A ground-state bootstrap for the chain of ℤ₂ matter and link spins

Each cell n ∈ ℤ has two spins ½, with Pauli matrices (Xₙ, Yₙ, Zₙ) and (X′ₙ, Y′ₙ, Z′ₙ), and

H = Σₙ [−XₙZ′ₙXₙ₊₁ − 0.5 (Zₙ + Z′ₙ) − X′ₙ].

Without a trial state, bound ⟨ZₙZₙ₊₁⟩ and the energy per cell, e, in every translation-invariant ground state.

Bounds are rounded outwards (lower ones down, upper ones up). Widths and percentages come from the printed bounds.

A ground state is stationary and no local operator A can lower its energy, so ⟨[H, A]⟩ = 0 and ⟨A†[H, A]⟩ ≥ 0. For example,

[H, Xₙ] = 2i(−0.5Yₙ),
[H, Zₙ] = 2i(Xₙ₋₁Z′ₙ₋₁Yₙ + YₙZ′ₙXₙ₊₁),
[H, X′ₙ] = 2i(−0.5Y′ₙ − XₙY′ₙXₙ₊₁),
[H, Z′ₙ] = 2i(Y′ₙ).

A semidefinite program over locally translation-invariant density matrices on five spins (ordered 1, 1′, 2, …) gives only ⟨ZₙZₙ₊₁⟩ ≥ −1. Each line adds one equation, or the real part of one inequality, rescaled and with its strings translated to the origin. It was picked for its gain and brevity, from up to 12 violated ones tried at that step. Its value at the previous optimum and the program's new bound follow.
- A = Y′₁ + iZ′₁: ⟨4X′₁ + Z′₁ + 2X₁Z′₁X₂⟩ ≥ 4 (was 0.00), and still ⟨ZₙZₙ₊₁⟩ ≥ −1.
- A = 2X₁ + iY₁: ⟨5Z₁ + 4X₁Z′₁X₂⟩ ≥ 4 (was −0.0001), and now ⟨ZₙZₙ₊₁⟩ ≥ −0.494.
- A = 3X₁ + iY₁: ⟨5Z₁ + 2X₁Z′₁X₂⟩ ≥ 3 (was 2.47), and now ⟨ZₙZₙ₊₁⟩ ≥ −0.342.
- A = X₁Z′₁Y₂: ⟨2Z₁ − 2X₁Y′₁Y₂ − X₁Z′₁X₂ + Y₁Z′₁Y₂ + 2X₁Z′₁Z₂Z′₂X₃⟩ = 0 (was 1.10), and now ⟨ZₙZₙ₊₁⟩ ≥ −0.263.

Starting afresh from ⟨ZₙZₙ₊₁⟩ ≤ 1:
- A = Y′₁ + iZ′₁: ⟨4X′₁ + Z′₁ + 2X₁Z′₁X₂⟩ ≥ 4 (was 0.00), and still ⟨ZₙZₙ₊₁⟩ ≤ 1.
- A = X₁Y′₁X₂: ⟨2X′₁ + X₁X′₁X₂ − X₁Y′₁Y₂ − 2X₁Z′₁X₂ − Y₁Y′₁X₂⟩ = 0 (was 1.89), and now ⟨ZₙZₙ₊₁⟩ ≤ 0.911.
- A = X′₁X₂ + 2iY′₁X₂ − 2Z′₁X₂: ⟨9Z₁ + 18X′₁ + 9Z′₁ − 8X′₁Z₂ − 4Z′₁Z₂ − 8X₁X₂ + 4X₁X′₁X₂ + 10X₁Z′₁X₂⟩ ≥ 20 (was 18.51), and now ⟨ZₙZₙ₊₁⟩ ≤ 0.885.
- A = X₁Y₂X′₂: ⟨2Z′₁Z₂X′₂ − X₁X₂X′₂ + X₁Y₂Y′₂ + Y₁Y₂X′₂⟩ = 0 (was 0.93), and now ⟨ZₙZₙ₊₁⟩ ≤ 0.864.

Starting afresh from e ≤ 1.946:
- A = X₁X′₁ + 2iX₁Y′₁ − Y₁Y′₁: ⟨4Z₁ + 5X′₁ + 4Z′₁ − 4Z₁X′₁ − 4Z₁Z′₁ − 4X₁X₂ + 6X₁Z′₁X₂⟩ ≥ 4 (was −18.36), and now e ≤ 0.616.
- A = 2Y′₁ + 2iZ′₁ + Z₁Y′₁: ⟨8Z₁ − 18X′₁ − 5Z′₁ − 8Z₁X′₁ − 4Z₁Z′₁ − 10X₁Z′₁X₂⟩ ≤ −16 (was 31.02), and now e ≤ −0.306.
- A = 2X₁ + iY₁ + X₁X′₁: ⟨6Z₁ − 2X′₁ + Z′₁ + 4Z₁X′₁ + 6X₁Z′₁X₂ − 4Y₁Y′₁X₂⟩ ≥ 4 (was −11.98), and now e ≤ −0.873.

The state may be averaged over complex conjugation and over the Pauli strings that commute with H, which settles many equations. With the remaining ones that fit the window (for single strings A within it), and the inequalities of all A on k adjacent spins, the bounds are as follows. Widths are those of e, relative to the estimate |e| ≈ 1.91543 from the trial state below.

spins | k | equations | ⟨ZₙZₙ₊₁⟩ | e | width / |e| | time
3 | 1 | 2 | −0.309 to 1 | −1.992 to −1.362 | 33% | 0.06 s
4 | 1 | 12 | −0.284 to 1 | −1.977 to −1.452 | 27% | 0.08 s
5 | 3 | 56 | 0.325 to 0.756 | −1.9398 to −1.862 | 4.1% | 0.9 s
6 | 3 | 240 | 0.347 to 0.755 | −1.9398 to −1.871 | 3.6% | 12 s

A matrix-product state of bond dimension 32 has ⟨ZₙZₙ₊₁⟩ = 0.4585 and proves e ≤ −1.91543. On five spins:

conditions | ⟨ZₙZₙ₊₁⟩
equations only | −1 to 1
equations, k = 1 | −0.129 to 0.817
equations, k = 2 | 0.036 to 0.800
equations, k = 3 | 0.325 to 0.756
e ≤ −1.91543 only | 0.217 to 0.789
equations, k = 3, e ≤ −1.91543 | 0.329 to 0.645

The interval from commutators, of width 0.431, is 1.3 times narrower than the one from the trial energy, of width 0.572. On five spins positivity alone gives e ≥ −1.9454, and commutators raise that to −1.9398, closing about 19% of its gap to −1.91543. Without a trial state, the best bounds are 0.347 ≤ ⟨ZₙZₙ₊₁⟩ ≤ 0.755 and −1.9398 ≤ e ≤ −1.871. They come from the first table's row for six spins. The programs' certificates are not printed.